Zero-point isotope shift between ¹³³Cs¹⁰⁷Ag and ¹³³Cs¹⁰⁹Ag

The ¹Σ⁺ state of ¹³³Cs¹⁰⁷Ag, not rotating, is modelled in cm⁻¹ on the whole line by

H = −0.164343 d²/dx² + V, V = 11720y² + 100y³ + 700y⁴ − 200y⁵, y = 1 − e⁻ˣ < 1.

Here x = 0.76(r − 3.336) for a bond length r in Å, and the reduced mass 59.2479 u gives the kinetic coefficient K = 0.164343. V was fitted to CCSD(T)/def2-TZVPP energies from 2.96 to 3.84 Å (rms error 0.4 cm⁻¹ about its unrounded minimum) and made to keep a single well outside that range; the rounded numbers define H.

For ¹³³Cs¹⁰⁹Ag (reduced mass 59.857 u) V is the same and K = 0.16267. With E(K) the lowest eigenvalue, bound Δ = E(0.164343) − E(0.16267), and the rms spread of r in ¹³³Cs¹⁰⁷Ag. All claims are about this model, not about experiment.

Bounds, including derived ones and any figure marked "at least", are rounded outwards (lower ones down, upper ones up). Percentages of Δ come from the printed bounds, and ⟨V⟩ is the printed upper bound less the kinetic energy.

Sturm's theorem gives V ≥ 11719(y + 8×10⁻⁶)² − 0.003, a Morse curve, so at each K used below

E(K) ≥ 1.000008√(11719K) − K/4 − 0.003.

This is 43.8417 for ¹³³Cs¹⁰⁷Ag and 43.6182 for ¹³³Cs¹⁰⁹Ag. The state exp(−px − be⁻ˣ) has kinetic energy Kp/2. For ¹³³Cs¹⁰⁷Ag, p = 266.5 and b = 267 give 21.8987048 and ⟨V⟩ ≈ 21.9552780, so E ≤ 43.8539828, with energy variance 0.001894. For ¹³³Cs¹⁰⁹Ag, p = 268 and b = 268.5 give 21.7977800 and ⟨V⟩ ≈ 21.8325800, so E ≤ 43.6303600, with energy variance 0.0009494. From V ≥ 11700y², the next levels are at least 131.17 and 130.51. Temple's inequality subtracts 0.001894/87.316 and 0.0009494/86.880, leaving the lower bounds 43.8539610 and 43.6303490.

Subtracting gives 0.211 ≤ Δ ≤ 0.236 with the Morse bound. But H is linear in K, so E(K) is concave, and the slope Δ/0.001673 lies between those of chords reaching a distance h further out on either side, to fictitious masses. Errors in E are then multiplied by 0.001673/h, while curvature costs more as h grows. With h = 0.007, the Morse formula gives E(0.171343) ≥ 44.7648 and E(0.15567) ≥ 42.6702, so

(44.7648 − 43.8539828)/0.007 ≤ Δ/0.001673 ≤ (43.63036 − 42.6702)/0.007, or 0.217 ≤ Δ ≤ 0.230.

The table repeats this with three grades of bound on E, each also calculated at the fictitious masses. The last multiplies the trial state by a sextic in y (6 ms per mass), which gives [43.85396898, 43.85396899] and [43.63035238, 43.63035239] for the two real ones.

Δ from | Morse | Temple | Temple, 7 functions
subtraction | [0.211, 0.236] | [0.223601, 0.223634] | [0.22361659, 0.22361661]
h = 0.08 | [0.200, 0.262] | [0.200, 0.262] | [0.200, 0.262]
h = 0.02 | [0.215, 0.233] | [0.216, 0.232] | [0.216, 0.232]
h = 0.007 | [0.217, 0.230] | [0.2207, 0.2267] | [0.2207, 0.2267]
h = 0.002 | [0.211, 0.236] | [0.2223, 0.2249] | [0.2223, 0.2249]
h = 0.0003 | [0.15, 0.30] | [0.2228, 0.2244] | [0.2229, 0.2243]

With the Morse bound, chords at h = 0.007 narrow the width from 11% of Δ to 5.8%. With Temple's, subtraction (0.015% of Δ) beats the best chords (0.72%, at h = 0.0003). With 7 functions, subtraction (8.9×10⁻⁶% of Δ) beats the best chords (0.63%, at h = 0.0003). The table's best ends give 0.22361659 ≤ Δ ≤ 0.22361661 cm⁻¹. The harmonic rule √11720·(√0.164343 − √0.16267) = 0.2239565 is too high by at least 0.00033; less the Morse term 0.001673/4 it is 0.2235383, too low by at least 7.8×10⁻⁵.

The slope dE/dK is ⟨−d²/dx²⟩. Chords to K = 0.164343 ± 0.0002, with 11 functions, put it between 133.279 and 133.362, so Heisenberg's inequality gives Var x ≥ 1/(4·133.362). In the other direction, the sum rule Σₙ(Eₙ − E₀)|x₀ₙ|² = 0.164343 gives Var x ≤ 0.164343/(E₁ − E₀). From V ≥ 11700y², E₂ ≥ 218, and Lehmann's method with 10 functions proves E₁ − E₀ ≥ 87.4794. Dividing by the scale 0.76 Å⁻¹, the rms spread of r in ¹³³Cs¹⁰⁷Ag lies in [5.6969, 5.7031] pm. A grid solution has 5.7004 pm, with 0.18% of the sum rule beyond n = 1 (both uncertified). The harmonic value 5.69347 pm is too low by at least 0.0034 pm.

Gaps and ratios use the printed bounds unless stated. Intermediate decimals and uncertified values are each rounded from full precision, but the Morse term is subtracted from the harmonic rule as printed.